Counting the bound states of the well e^(−r) + e^(−4r)

In the continuum in three dimensions, H = −∇² + V(r) (ħ = 1, mass ½), with V(r) = −150(e^(−r) + e^(−4r)). For E = 0, −15 and −40, limit the number N(ℓ) of levels below E with angular momentum ℓ, and the total Σ(2ℓ + 1)N(ℓ).

Limits and their constants are rounded outwards to the digits shown (lower ones down, upper ones up), before being turned into whole counts. The tables' limits and the percentages come from the printed numbers.

In t = ln r, N(ℓ) counts the levels of −d²/dt² − q below −λ², where λ = ℓ + ½ and q = r²(E − V). At E = 0, q = 150r²(1 + e^(−3r))e^(−r), which peaks at r ≈ 2.0. As q ≤ 81.41 ≤ 9.5², only ℓ ≤ 8 can count (Hardy). Each nodal interval needs its own share of ∫q₊^p dt, where q₊ = max(q, 0) (Bargmann for p = 1, otherwise Glaser–Martin–Grosse–Thirring):
∫q₊ dt = 1275/8 ≈ 159.38, times 1/2, gives N ≤ 79.69/λ
∫q₊² dt = 4558059/512 ≈ 8902.5, times 3/16, gives N ≤ 1670/λ³
∫q₊⁴ dt ≈ 4.0869×10⁷, times 945/8192, gives N ≤ 4715000/λ⁷
∫√q₊ dt ≈ 26.065, times 2/π, gives N ≤ 16.60, as V is monotonic (Calogero–Cohn)
Solvable wells in t, with y ∝ r^b, give both limits. Morse's c + A(2y − y²) has ⌈(√A − √(λ² − c))/|b| − ½⌉ levels. Pöschl and Teller's c + Ay/(1 + y)² has ⌈(√(A + b²/4) − 2√(λ² − c))/b − ½⌉ levels. A negative count means none. Interval arithmetic proves:
(a) Aimed at ℓ = 6, y = √(r/2) allows q ≥ −170.69 + 250(2y − y²), so N ≥ ⌈31.122 − 2√(λ² + 170.69)⌉.
(b) Aimed at ℓ = 0, y = r/2.3 allows q ≥ −5.56 + 79(2y − y²), so N ≥ ⌈8.388 − √(λ² + 5.56)⌉.
(c) Aimed at ℓ = 6, y = (r/1.9)^(5/2) allows q ≤ 26.31 + 228y/(1 + y)², so N ≤ ⌈5.561 − 4√(λ² − 26.31)/5⌉ for λ² > 26.31.
(d) Aimed at ℓ = 0, y = (r/1.4)² allows q ≤ 0.06 + 480y/(1 + y)², so N ≤ ⌈10.466 − √(λ² − 0.06)⌉.
The table has the three integral limits that depend on λ, which are to be rounded down, and the lettered ones, which are to be rounded up. Then come the range that all the limits prove, Calogero and Cohn's included, and the true N from a validated node count.
ℓ | p=1 | p=2 | p=4 | (a) | (b) | (c) | (d) | proved | N
0 | 159.4 | 13400 | 604000000 | 4.97 | 5.97 | none | 10.04 | 6–11 | 8
1 | 53.2 | 495 | 276000 | 4.82 | 5.59 | none | 8.99 | 6–9 | 7
2 | 31.9 | 107 | 7730 | 4.51 | 4.95 | none | 7.98 | 5–8 | 6
3 | 22.8 | 38.96 | 733 | 4.07 | 4.16 | none | 6.98 | 5–7 | 6
4 | 17.8 | 18.4 | 127 | 3.48 | 3.30 | none | 5.98 | 4–6 | 5
5 | 14.5 | 10.1 | 30.98 | 2.77 | 2.40 | 3.98 | 4.98 | 3–4 | 4
6 | 12.3 | 6.09 | 9.62 | 1.93 | 1.47 | 2.37 | 3.98 | 2–3 | 3
7 | 10.7 | 3.96 | 3.54 | 0.99 | 0.52 | 1.19 | 2.98 | 1–2 | 2
8 | 9.38 | 2.72 | 1.48 | −0.06 | −0.44 | 0.14 | 1.97 | 0–1 | 1
The total, 276, is bracketed by 6 + 18 + 25 + 35 + 36 + 33 + 26 + 15 = 194 and 11 + 27 + 40 + 49 + 54 + 44 + 39 + 30 + 17 = 311. For ℓ ≤ 8, Bargmann alone allows 1393, and all the integrals 650. Numerically, as λ rises from ½, N drops at λ ≈ 1.213, 2.410, 3.515, 4.564, 5.580, 6.577, 7.564 and 8.544. These have Σλ ≈ 39.967 and Σλ³ ≈ 1669.0, which are 50% and 99.9% of their Lieb–Thirring limits, 79.69 and 1670.

At E = −15, q = 15r²(−1 + 10e^(−r) + 10e^(−4r)), which peaks at r ≈ 1.2 and vanishes at 2.30. As q ≤ 45.3 ≤ 7.5², only ℓ ≤ 6 can count. The integrals are about 70.062, 2205.8, 3166900 and 15.242, so N ≤ 35.04/λ, 413.6/λ³, 365400/λ⁷ and 9.71.
(a) Aimed at ℓ = 4, y = r/1.2 allows q ≥ −14.38 + 58(2y − y²), so N ≥ ⌈7.115 − √(λ² + 14.38)⌉.
(b) Aimed at ℓ = 0, y = (r/1.3)^(5/4) allows q ≥ −1.34 + 44(2y − y²), so N ≥ ⌈4.806 − 4√(λ² + 1.34)/5⌉.
(c) Aimed at ℓ = 4, y = (r/1.1)³ allows q ≤ 12.52 + 148y/(1 + y)², so N ≤ ⌈3.586 − 2√(λ² − 12.52)/3⌉ for λ² > 12.52.
(d) Aimed at ℓ = 0, y = (r/0.97)² allows q ≤ 0.12 + 204y/(1 + y)², so N ≤ ⌈6.659 − √(λ² − 0.12)⌉.
ℓ | p=1 | p=2 | p=4 | (a) | (b) | (c) | (d) | proved | N
0 | 70.1 | 3310 | 46800000 | 3.29 | 3.79 | none | 6.30 | 4–7 | 5
1 | 23.4 | 123 | 21400 | 3.03 | 3.29 | none | 5.20 | 4–6 | 4
2 | 14.1 | 26.5 | 599 | 2.57 | 2.60 | none | 4.19 | 3–5 | 3
3 | 10.1 | 9.65 | 56.8 | 1.95 | 1.85 | none | 3.18 | 2–4 | 3
4 | 7.79 | 4.54 | 9.78 | 1.23 | 1.08 | 1.74 | 2.18 | 2 | 2
5 | 6.38 | 2.49 | 2.41 | 0.43 | 0.30 | 0.78 | 1.17 | 1 | 1
6 | 5.40 | 1.51 | 0.75 | −0.42 | −0.48 | −0.04 | 0.17 | 0 | 0
The total, 82, is bracketed by 4 + 12 + 15 + 14 + 18 + 11 = 74 and 7 + 18 + 25 + 28 + 18 + 11 = 107.

At E = −40, q = 10r²(−4 + 15e^(−r) + 15e^(−4r)), which peaks at r ≈ 0.76 and vanishes at 1.34. As q ≤ 21.56 ≤ 5.5², only ℓ ≤ 4 can count. The integrals are about 31.275, 469.23, 153240 and 9.9101, so N ≤ 15.64/λ, 87.99/λ³, 17680/λ⁷ and 6.31.
(a) Aimed at ℓ = 0, y = (r/0.76)^(5/4) allows q ≥ −1.85 + 23(2y − y²), so N ≥ ⌈3.336 − 4√(λ² + 1.85)/5⌉.
(b) Aimed at ℓ = 3, y = (r/0.7)³ allows q ≤ 6.4 + 64y/(1 + y)², so N ≤ ⌈2.214 − 2√(λ² − 6.4)/3⌉ for λ² > 6.4.
(c) Aimed at ℓ = 0, y = r/0.76 allows q ≤ 22(2y − y²), so N ≤ ⌈4.191 − λ⌉.
ℓ | p=1 | p=2 | p=4 | (a) | (b) | (c) | proved | N
0 | 31.3 | 704 | 2270000 | 2.17 | none | 3.70 | 3–4 | 3
1 | 10.5 | 26.1 | 1040 | 1.71 | none | 2.70 | 2–3 | 2
2 | 6.26 | 5.64 | 28.97 | 1.05 | none | 1.70 | 2 | 2
3 | 4.47 | 2.06 | 2.75 | 0.33 | 0.61 | 0.70 | 1 | 1
4 | 3.48 | 0.97 | 0.48 | −0.43 | −0.26 | −0.30 | 0 | 0
The total, 26, is bracketed by 3 + 6 + 10 + 7 = 26 and 4 + 9 + 10 + 7 = 30.